Certified correlations of a spin-(1, 1, 1, ½) Heisenberg branched chain with four sites and two pendant spins per cell

Each cell n ∈ ℤ has spins aₙ, bₙ, cₙ and dₙ of lengths 1, 1, 1 and ½ (ħ = 1), and

H = Σₙ [aₙ·bₙ + aₙ·aₙ₊₁ + bₙ·cₙ + bₙ·dₙ].

Bound the mean of O = aₙ·aₙ₊₁, averaged over n, in every ground state, and then other correlations.

Bounds, including those on probabilities, are rounded outwards (lower ones down, upper ones up). Widths and probabilities come from the printed bounds.

The spectrum of O runs from −2 to 1. A matrix-product state of bond dimension χ = 48 has energy at most U = −4.6005 per cell. A ground state of H is a trial state for H + tΣₙO, so if that operator's energy is at least L(t), then t⟨O⟩ ≥ L(t) − U.

For t = −1, that operator is the sum of the translates of

K = a₁·b₁ + b₁·c₁ + b₁·d₁.

The cluster also holds a₂, which this operator leaves free but the sectors count. The lowest sectors of K begin at −3.5 for total spin ½, −3.5 for 3/2 and −3.5 for 5/2. So ⟨O⟩ ≤ (−3.5 + 4.6005)/(−1) ≤ −1.100.

Averaged over translations, any state's density matrix on the consecutive sites a₁, b₁, c₁, d₁, a₂, b₂, c₂, d₂ (written a₁…d₂) has equal marginals on its first and last four spins. Minimizing the energy over all such matrices, at round values of t picked with hindsight from the optimization below, gives:

t | L(t) | ⟨O⟩
−2 | −4.374 | ≤ −0.113
−1 | −3.501 | ≤ −1.099
−0.5 | −4.203 | ≤ −0.795
5 | −14.627 | ≥ −2.006
10 | −24.570 | ≥ −1.997
20 | −44.537 | ≥ −1.997

With t optimized for each side, and shown rounded, the interval closes as follows. Each row rests on separate certificates, which are not printed. Widths are fractions of the operator's spectral range.

best cluster tried of each length, by L(0) | L(0) | best t (lower, upper) | ⟨O⟩ | width | time
a₁…a₂ | −5.121 | 24, −1.0 | −1.998 to −1.100 | 30% | 0.1 s
a₁…b₂ | −5.027 | 14, −1.0 | −1.997 to −1.100 | 30% | 0.4 s
d₁…b₃ | −5.027 | 14, −1.0 | −1.997 to −1.100 | 30% | 0.3 s
a₁…d₂ | −5.027 | 14, −1.0 | −1.997 to −1.100 | 30% | 1 s

Without any U, a₁…d₂ allows −2 to 1; with U = −3.49999 (χ = 1), −2 to 0.001; with U = −4.232 (χ = 2), −2 to −0.731; with U = −4.484 (χ = 4), −2 to −0.983.

The same method bounds other means. The last two columns, from the density matrix that gives L(0) and from the trial state, are uncertified.

operator | spectral range | proved on a₁…d₂ | width | at L(0) | trial state
aₙ·bₙ | 3 | −1.561 to −0.105 | 49% | −0.975 | −1.106
aₙ·aₙ₊₁ | 3 | −1.997 to −1.100 | 30% | −1.721 | −1.218
bₙ·cₙ | 3 | −1.933 to −0.817 | 37% | −1.554 | −1.517
bₙ·dₙ | 1.5 | −1 to −0.103 | 60% | −0.777 | −0.759
(aₙ·bₙ)² | 3 | 1.278 to 2.848 | 52% | 1.968 | 2.103
(bₙ·cₙ)² | 3 | 1.504 to 3.801 | 77% | 2.778 | 2.709
cₙ·dₙ | 1.5 | −0.043 to 0.5 | 36% | 0.500 | 0.500
dₙ·aₙ₊₁ | 1.5 | −0.848 to 0.188 | 69% | −0.416 | −0.408
aₙ·cₙ | 3 | −0.101 to 1 | 37% | 0.790 | 0.901

These averages over n have consequences. The spins aₙ and aₙ₊₁ are entangled for at least some n, as −1.1 < −1, the limit for separable states. The spins bₙ and dₙ add up to ½ with mean probability 40.2 to 100.0%. The signs of ⟨cₙ·dₙ⟩, ⟨dₙ·aₙ₊₁⟩ and ⟨aₙ·cₙ⟩ stay open.